Ground state of 4 logarithmic charges on the real line beside 1 fixed charge

4 classical unit charges move on the real line, with the pair energy −ln|x − x′|. Each also has the energy U(x) = x²/2 − x − 2 ln|x|, from a displaced harmonic trap and a charge 2 fixed at 0. Find the lowest energy E₀, and how many charges lie on each side of 0.

Bounds, including the cost of any other n, are rounded outwards (lower ones down, upper ones up). Gaps come from the printed bounds.

With the order fixed, and the number n of charges left of 0, every term is convex, so the energy lies above its tangent plane and a stationary point is that sector's minimum. Following Stieltjes, let y = Π(x − x_i). The force on x_i from the other mobile charges is y″/(2y′), and must equal U′ = x − 1 − 2/x. So xy″ + (−2x² + 2x + 4)y′ vanishes at all 4 zeros of y, and is a multiple of y. The leading power fixes the factor as −8x + λ, with λ still free.

Moving −8xy to the left leaves a tridiagonal eigenvalue problem for λ:
1 ↦ 8x
x ↦ 6x² + 2x + 4
x² ↦ 4x³ + 4x² + 10x
x³ ↦ 2x⁴ + 6x³ + 18x²
x⁴ ↦ 8x⁴ + 28x³
The leading minors of λ minus this matrix, by the three-term recursion, are
λ
λ² − 2λ − 32
λ³ − 6λ² − 84λ + 128
λ⁴ − 12λ³ − 120λ² + 776λ + 1536
λ⁵ − 20λ⁴ − 80λ³ + 2072λ² + 32λ − 19456

The last has 5 real roots. Each gives a y with a different n, as isolating its zeros in interval arithmetic shows, so every sector is covered. Σx and E use the unrounded zeros.
λ | Σx | zeros | n | E, at least
−9.405 | 8.703 | 0.918, 1.707, 2.552, 3.526 | 0 | −4.2607
−3.05 | 5.525 | −1.349, 1.32, 2.26, 3.295 | 1 | −5.385925
3.485 | 2.257 | −1.749, −0.854, 1.855, 3.005 | 2 | −3.5830
10.583 | −1.291 | −2.061, −1.228, −0.577, 2.573 | 3 | 1.2011
18.387 | −5.194 | −2.334, −1.536, −0.91, −0.413 | 4 | 9.2703
Each sector attains its E, so −5.385925 ≤ E₀ ≤ −5.385924, with n = 1. Any other n costs at least 1.1 more. For n = 1, y ≈ x⁴ − 5.525x³ + 5.501x² + 10.11x − 13.26.

Cluster bounds, for comparison. Averaging over all subsets of m charges, E is 12/(m(m − 1)) times the mean energy of a subset in the weaker field tU, with t = (m − 1)/3. The same equation gives a subset's minimum. The last column is the gap per pair, relative to the unit coupling.
m | t | best positions | minimum | factor | lower bound | gap
2 | 1/3 | −1.307, 2.558 | −1.19833 | 6 | −7.190 | 30%
3 | 2/3 | −1.338, 1.65, 3.059 | −3.08905 | 2 | −6.179 | 13%